An off-centre donor in a parabolic well and a perpendicular magnetic field

The confinement has ω_z = 0.5, and B = 0.2 lies along z. In effective atomic units and without spin, H = ½(p + A)² + 0.125(z − 0.5)² − 1/r, with A = (−0.1y, 0.1x, 0). Enclose E, the lowest level with L_z = m = −3, in the 3D continuum.

Bounds, including intermediate ones, are rounded outwards (lower ones down, upper ones up). Gaps and percentages come from the printed numbers.

In this sector H = H₀ − 1/r with H₀ = ½p² + 0.005ρ² + 0.125z² − 0.125z − 0.26875, where ρ² = x² + y². Its transverse frequency is 0.1. Its spectrum in the sector starts at E₀ = 4·0.1 + 0.5·0.5 − 0.3 = 0.35.

Dropping the harmonic terms leaves the Coulomb level n = 4, so E ≥ −1/32 − 0.3. By the diamagnetic inequality, 0.465(p + A)² − 1/r ≥ −0.5/0.93. The rest of H is at least 0.0731, so E ≥ −0.4646. The tangent 0.005ρ² ≥ 0.2568 − 3.29875/ρ² turns |m| = 3 into 1.55 and n into 2.55, so dropping the well in z, E ≥ −0.1201. Giving 0.14p² to the attraction puts its level n = 4 at −0.03125/0.28. Then H₀ − 0.14p² starts at 0.65·√0.72 − 0.3 ≥ 0.2515. Together, E ≥ 0.1398. From above, the trial function r³ e^(−λr) with nℓ = 4f has ⟨H⟩ = 0.5λ² − 0.25λ − 0.26875 + 0.4125/λ², and λ = 1 gives E ≤ 0.3938.

To prove E ≥ ε, show that H − ε has no negative eigenvalue. For a share t of the kinetic energy, write H − ε = [t(p² + λ²)/2 − 1/r] + W. The bracket is diagonal in the Sturmians, which are Coulomb functions with the common exponent λ and ⟨1/r⟩ = 1. Its entries are tλn − 1, with n = radial nodes + ℓ + 1, so only the first few are negative. If W ≥ 0, then W ≥ WP(PWP)⁻¹PW for any projector P (Aronszajn), and with P on a few Sturmians that leaves a finite matrix. For one function φ, with w = ⟨s, Wφ⟩ on each Sturmian s, the determinant changes sign, so that one negative eigenvalue is lifted, if ⟨φ, Wφ⟩ + Σw²/(tλn − 1) < 0. Sturmians left out of a table have w = 0.

Take t = 0.187, λ = 1.2 and ε = 0.151. Then H₀ − 0.0935p² starts at 0.65·√0.813 − 0.3 ≥ 0.28608. That is at least ε + tλ²/2 = 0.28564, so W ≥ 0. For the single Sturmian φ with nℓ = 4f,
  Wφ = [3.9024/r − 1.13975 + 0.005ρ² + 0.125z² − 0.125z]φ.
The table has each operator's element between s and φ at λ = 1. By scaling, w is their sum with the weights −1.13975/1.2 ≈ −0.94979, 0.005/1.2³ ≈ 0.0028935, 0.125/1.2³ ≈ 0.072338 and −0.125/1.2² ≈ −0.086806, plus 3.9024 for s = φ.
s (nℓ) | overlap | ρ² | z² | z | w | tλn − 1 | w²/(tλn − 1)
4f | 4 | 80 | 10 | 0 | 1.058 | −0.1024 | −10.93
5f | −√2 | −60√2 | −15√2/2 | 0 | 0.3304 | 0.122 | 0.8948
5g | 0 | 0 | 0 | 5√2 | −0.6138 | 0.122 | 3.088
6f | 0 | 40 | 5 | 0 | 0.4774 | 0.3464 | 0.6579
6g | 0 | 0 | 0 | −√5 | 0.1941 | 0.3464 | 0.1088
6h | 0 | −8√5 | 8√5 | 0 | 1.242 | 0.3464 | 4.453
7f | 0 | −4√30/3 | −√30/6 | 0 | −0.08717 | 0.5708 | 0.01331
7h | 0 | 4√15/3 | −4√15/3 | 0 | −0.3586 | 0.5708 | 0.2253
The last column and ⟨φ, Wφ⟩ = 1.058 add up to −0.43 < 0. That lifts the bracket's only negative entry, so E ≥ 0.151.

Now P takes all Sturmians with n ≤ N. The upper bound is Rayleigh–Ritz's in the same shells, with its own λ, and both are checked in interval arithmetic.
N | functions | λ | t | lower | upper | gap/binding | seconds, given λ
4 | 1 | 1.2 | 0.187 | 0.151 | 0.40 | 1.4 | 0.01
5 | 3 | 1 | 0.226 | 0.158 | 0.33 | 0.95 | 0.01
6 | 6 | 1.3 | 0.159 | 0.1617 | 0.232 | 0.39 | 0.01
8 | 15 | 1.3 | 0.1553 | 0.1661 | 0.187 | 0.11 | 0.02
10 | 28 | 1.3 | 0.1542 | 0.16748 | 0.1732 | 0.031 | 0.02
13 | 55 | 1.5 | 0.1246 | 0.167933 | 0.16868 | 0.0041 | 0.04
17 | 105 | 2 | 0.07805 | 0.167997 | 0.168028 | 1.7e-4 | 0.05
23 | 210 | 2 | 0.07805 | 0.1680053 | 0.16800742 | 1.2e-5 | 0.3
31 | 406 | 2.5 | 0.052 | 0.1680072418 | 0.1680072463 | 2.5e-8 | 0.3
The binding energy obeys 0.1819927537 ≤ E₀ − E ≤ 0.1819927582, and relative gaps use its lower end. The earlier lower bounds fall short of the best upper one by 274% (free atom), 348% (diamagnetic inequality), 158% (tangent), 15% (shared kinetic energy) and 9.3% (one-function projection).

Keeping only the lowest angular momenta, at N = 23 and the same λ, with t searched afresh:
max ℓ | its weight in ψ at N = 31 (uncertified) | lower | upper
3 | 0.7958 | 0.114 | 0.36
4 | 0.0348 | 0.142 | 0.31
5 | 0.1220 | 0.157 | 0.223
6 | 0.0153 | 0.1627 | 0.205
7 | 0.0216 | 0.1654 | 0.185

The best Ritz function's moments (uncertified), with the first trial's in brackets, are ⟨1/r⟩ ≈ 0.194 (0.250), ⟨ρ²⟩ ≈ 32.0 (20.0), ⟨z²⟩ ≈ 1.22 (2.50) and ⟨z⟩ ≈ 0.485 (0).

Other levels, bounded the same way:
sector | level | lower | upper | level − E ≥ | ≤
m = 0 | 1 | −0.38260 | −0.38258 | −0.55061 | −0.55058
m = −1 | 1 | 0.03084 | 0.03085 | −0.13717 | −0.13715
m = −2 | 1 | 0.12569 | 0.12570 | −0.04232 | −0.04230

Varying the offset, which leaves E₀ the same:
offset | binding at least | at most
0.05 | 0.18295 | 0.18296
0.3 | 0.18261 | 0.18262
0.5 | 0.18199 | 0.18200
0.65 | 0.18133 | 0.18134